The ground-state spin of Ni₁₂ as a strip of 10 edge-sharing triangles

All 12 sites are Ni²⁺ (s = 1). H = Σ J Sᵢ·Sⱼ over 21 bonds (model values, cm⁻¹):
J = 20 on 5–6, 7–8
J = 10 on 3–5, 4–6, 5–7, 6–8, 7–9, 8–10
J = −8 on 1–2, 3–4, 4–5, 8–9, 9–10, 11–12
J = 4 on 1–3, 2–3, 2–4, 6–7, 9–11, 10–11, 10–12
Without diagonalizing, which total spin from 0 to 12 has the least energy E(S)? M is the total Sᶻ.

Bounds are rounded outwards (lower ones down, upper ones up). Differences and the percentage come from the printed bounds.

Lieb–Mattis fails on the loop 3–4–5–3, with its 1 antiferromagnetic bond. A best collinear state turns 3, 4, 5, 8, 9, 10 down and frustrates 3–5, 6–7, 8–10, for an energy −176 + 2×24 = −128 and |M| = 0. A matrix-product state certifies E(0) ≤ −173.6. Any sector with a lower bound above that is out.

Split H − 23M into solvable pieces, whose minima add up to a lower bound. S(A) sums the spins on the sites A, and a ⊗ b → c gives the sizes of two spins and of their sum. M′ is a piece's own M:
  −11 S₁·S₂ is least at 1 ⊗ 1 → 2: 11×(−1) = −11; likewise S₁₁·S₁₂
  S₂·S₄ − 2M′ is least at 1 ⊗ 1 → 1: −1 − 2×1 = −3; likewise S₉·S₁₁
  −8 S₃·S₄ is least at 1 ⊗ 1 → 2: 8×(−1) = −8; likewise S₉·S₁₀
  2 S₃·S₅ − 2M′ is least at 1 ⊗ 1 → 0: 2×(−2) − 2×0 = −4; likewise S₈·S₁₀
  −8 S₄·S₅ is least at 1 ⊗ 1 → 2: 8×(−1) = −8; likewise S₈·S₉
  3 S₂·S(1,4) − 9M′ is least at 1 ⊗ 2 → 2: 3×(−1) − 9×2 = −21; likewise S₁₁·S(9,12)
  4 S₃·S(1,2) − 12M′ is least at 1 ⊗ 2 → 2: 4×(−1) − 12×2 = −28; likewise S₁₀·S(11,12)
  4 S₅·S(3,6) − 7M′ is least at 1 ⊗ 2 → 1: 4×(−3) − 7×1 = −19; likewise S₈·S(7,10)
  4 S₅·S(3,6,7) is least at 1 ⊗ 3 → 2: 4×(−4) = −16; likewise S₈·S(6,7,10)
  6 S₆·S(4,5) − 12M′ is least at 1 ⊗ 2 → 1: 6×(−3) − 12×1 = −30; likewise S₇·S(8,9)
  4 S₆·S(4,5,8) is least at 1 ⊗ 3 → 2: 4×(−4) = −16; likewise S₇·S(5,8,9)
  S(5,6,7)² − 2M′ is least at spin 0: 0 − 2×0 = 0; likewise S(6,7,8)²
Bonds in several pieces get their full J: 3 − 11 = −8 on 1–2; 3 + 1 = 4 on 2–4; 2×4 + 2 = 10 on 3–5, 5–7; 6 + 4 = 10 on 4–6; 6 + 3×4 + 2 = 20 on 5–6; 2×2 = 4 on 6–7 (and bonds equivalent by symmetry). The pieces' fields total 12 + 9 = 21 on 1, 12; 12 + 9 + 2 = 23 on 2, 4, 9, 11; 12 + 7 + 2 = 21 on 3, 10; 12 + 7 + 2×2 = 23 on 5, 6, 7, 8. The field missing on single spins costs at most 4×2×1 = 8. Subtract the squares' s(s+1) terms, 12. The sum is −2×11 − 2×3 − 2×8 − 2×4 − 2×8 − 2×21 − 2×28 − 2×19 − 2×16 − 2×30 − 2×16 − 8 − 12 = −348, so at M = S, E(S) ≥ −348 + 23S. That reaches −173.6 at S ≈ 7.58, and excludes S ≥ 8.

A moment bound minimizes ⟨H⟩ requiring only ⟨O†O⟩ ≥ 0 for spin polynomials O of a given degree, and that S² acts as S(S+1) in the moments used. Optimality adds two facts about a sector's lowest state: ⟨[H, Sᵢ·Sⱼ×Sₖ]⟩ = 0, and ⟨[O, [H, O]]⟩ ≥ 0 for O = Σ c Sᵢ·Sⱼ. Certified bounds on E(S) (costs are for S = 0), with a dash where one wasn't run:
S | multiplets | degree 1 (36 moments, <0.1 s) ≥ | degree 2 (1167, 2 s) ≥ | + optimality (1167, 3 s) ≥ | trial ≤
0 | 4213 | −267.55 | −177.96 | −177.10 | −173.60
1 | 11,298 | −267.89 | −177.76 | −176.87 | −172.69
2 | 15,026 | −266.80 | −176.49 | −175.51 | −171.64
3 | 14,938 | −264.37 | −173.35 | – | –
4 | 12,078 | −260.12 | −167.73 | – | –
5 | 8162 | −253.83 | −159.08 | – | –
6 | 4642 | −244.74 | −148.06 | – | –
7 | 2211 | −232.99 | −134.72 | – | –
The spins not listed are already excluded.

Degree 1 removes none; degree 2 removes S = 3 to 7; optimality removes none. E(0) is enclosed to 3.5 cm⁻¹ (2.0% of 173.6). The bounds don't decide among S = 0, 1 and 2. The trial energy for S = 1 is 0.91 cm⁻¹ above that for 0, and E(1) is enclosed to 4.18.

Uncertified, symmetrized ⟨Sᵢ·Sⱼ⟩ at S = 0 in the last relaxation (trial state in brackets), for one bond of each symmetry class: 0.98 (0.99) on 1–2, −1.44 (−1.52) on 1–3, −1.25 (−1.33) on 2–3, −1.34 (−1.36) on 2–4, 0.60 (0.68) on 3–4, −0.41 (−0.06) on 3–5, 0.66 (0.70) on 4–5, −1.04 (−0.99) on 4–6, −1.58 (−1.59) on 5–6, −0.99 (−1.04) on 5–7, 0.80 (0.82) on 6–7.